Contact forces on a line: energy bounds for ABCD with masses 1 : 6 : 3 : 4

Particles on a continuous line, at zero total momentum, have H = Σpᵢ²/2mᵢ − Σgᵢⱼ δ(xᵢ − xⱼ), with ħ = 1, masses m_A = 1, m_B = 6, m_C = 3 and m_D = 4, and couplings g_AB = 3, g_AC = 2, g_AD = −1, g_BC = 1, g_BD = 3 and g_CD = 4. Bound the bottom E of the spectrum of ABCD, and test its stability.

Bounds given as decimals are rounded outwards (lower ones down, upper ones up), and decimal values of ε down. Percentages come from the printed numbers.

Pairs. If the kinetic energy is shared out as Σaᵢⱼpᵢⱼ², with pᵢⱼ conjugate to xᵢ − xⱼ, each attractive pair contributes at least −g²/4a. With μ the reduced mass, the naive a = 1/(6μ) drops the pairs' overall motion, and Hall and Post's a = (mᵢ + mⱼ)/(2μΣm) does not. Their optimized version also mixes spectators' momenta into each pᵢⱼ (particles are numbered alphabetically). Percentages are gaps to the best upper bound, relative to its size.
The attractive pairs AB, AC, BC, BD and CD get a = (7/36, 2/9, 1/12, 5/72, 7/72) and E ≥ −81/7 − 9/2 − 3 − 162/5 − 288/7 = −6483/70 (150%), or a = (7/24, 4/21, 9/56, 25/168, 7/48) and E ≥ −54/7 − 21/4 − 14/9 − 378/25 − 192/7 ≥ −57.07 (54%). With p₁₂ = (p₁ − p₂)/2 − (23/58)p₃ − (135/319)p₄, p₁₃ = (p₁ − p₃)/2 − (57/172)p₂ − (259/688)p₄, p₂₃ = (p₂ − p₃)/2 + (25/182)p₁ + (11/182)p₄, p₂₄ = (p₂ − p₄)/2 + (8/65)p₁ − (3/26)p₃ and p₃₄ = (p₃ − p₄)/2 − (9/152)p₁ − (13/76)p₂, the shares can be a = (0.37036, 0.25659, 0.066745, 0.16655, 0.24188), rounded down, and E ≥ −43.77 (18%).

Orderings. Cut space into the orderings of the particles, and split each contact's g into shares y and y′ for the two orderings that meet there. In one ordering, give the particles numbers u that step up by y from left to right. Completing the squares |∂ᵢΨ + 2mᵢuᵢΨ|², with Σmu shifted to 0, absorbs those shares and leaves the energy ε = −2[Σmu² − (Σmu)²/Σm], so E ≥ min ε. One choice is y = g/2. Another is Barta's, 2mᵢuᵢ = −∂ᵢ ln ψ for ψ = exp(−Σκᵢⱼ|xᵢ − xⱼ|) with κ = μg, and then ε is ψ's local energy. Mirror images are counted together.
Here κ = 18/7 (AB), 3/2 (AC), −4/5 (AD), 2 (BC), 36/5 (BD) and 48/7 (CD).
ordering | ε for y = g/2 | 2mu from ψ | its ε
ABCD | −292/7 | −229/70, −232/35, −47/14, 464/35 | −1643/50
ABDC | −447/7 | −229/70, −232/35, −16/35, 145/14 | −26.92
ACBD | −159/7 | −229/70, −103/14, −92/35, 464/35 | −36.92
ACDB | −69 | −229/70, −103/14, −8/7, 412/35 | −26.09
ADBC | −481/28 | −229/70, −104/7, 272/35, 145/14 | −55.86
ADCB | −937/28 | −229/70, −104/7, 89/14, 412/35 | −51.23
BACD | −699/7 | −412/35, 131/70, −47/14, 464/35 | −37.15
BADC | −1021/28 | −412/35, 131/70, −16/35, 145/14 | −31.21
BCAD | −7 | −412/35, −89/14, 341/70, 464/35 | −52.12
BDAC | −139/7 | −412/35, 8/7, 19/70, 145/14 | −29.63
CABD | −411/7 | −145/14, −19/70, −92/35, 464/35 | −2023/50
CBAD | −82/7 | −145/14, −272/35, 341/70, 464/35 | −56.75
Halving is limited by BACD, where u = (0, 3/2, 5/2, 9/2) and E ≥ −2[102 − 27²/14] = −699/7 (170%). Barta's choice is limited by CBAD, and gives E ≥ −56.75 (53%).

Best shares. Maximizing min ε, with y + y′ ≥ g at each contact, is a convex problem, whose solution is rounded here. The last column compares its multipliers with the orderings' probabilities in the best one-term trial state, each rounded so that they add up to 1.
ordering | y | ε | probability
ABCD | 1.32, 0.07, 2.26 | −37.32 | 0.124 / 0.135
ABDC | 1.08, 0.99, 1.74 | −37.39 | 0.149 / 0.159
ACBD | 0.71, 0.93, 1.88 | −37.48 | 0.127 / 0.135
ACDB | 0.26, 1.6, 1.12 | −37.34 | 0.126 / 0.146
ADBC | −0.15, 2.01, 0.93 | −37.21 | 0.133 / 0.103
ADCB | −0.18, 2.4, 0.07 | −37.43 | 0.109 / 0.094
BACD | 1.68, −0.96, 2.02 | −37.53 | 0.038 / 0.039
BADC | 1.92, −0.91, 1.98 | −37.34 | 0.044 / 0.047
BCAD | 0.11, 2.96, −0.82 | −37.46 | 0.028 / 0.025
BDAC | 1.37, −0.09, 1.74 | −37.27 | 0.041 / 0.046
CABD | 1.29, 0.35, 1.63 | −37.42 | 0.046 / 0.043
CBAD | 0.89, 2.65, −0.85 | −37.36 | 0.035 / 0.028
So E ≥ −37.53, and with six decimals in y, E ≥ −37.37 (1.1%, 0.1 s).

Upper bounds. The state exp(−Σ c × gap between neighbours) is continuous if each rate c depends only on the two groups that the gap separates, and an ordering then has weight Π1/c, as does its mirror image.
Barta's ψ has c = 229/70 (A|BCD), 412/35 (B|ACD), 145/14 (C|ABD), 464/35 (D|ABC), 99/10 (AB|CD), 372/35 (AC|BD) and 1269/70 (AD|BC), and the weighted mean of its unrounded ε gives E ≤ −36.38. Rates (3.5, 12, 11, 13, 11, 11, 17) give −36.68, and a sum of six such terms gives −36.98 (11 s).

Result. The same method bounds the fragments, whose energies are the break-up thresholds. For the whole cluster, −37.37 ≤ E ≤ −36.98. The thresholds obey E(BCD) ≥ −30.88, E(CD) + E(AB) ≥ −17.58, E(ACD) ≥ −14.38 and E(ABD) ≥ −13.19, and the rest are no lower than the last, so ABCD is stable by at least 6.1.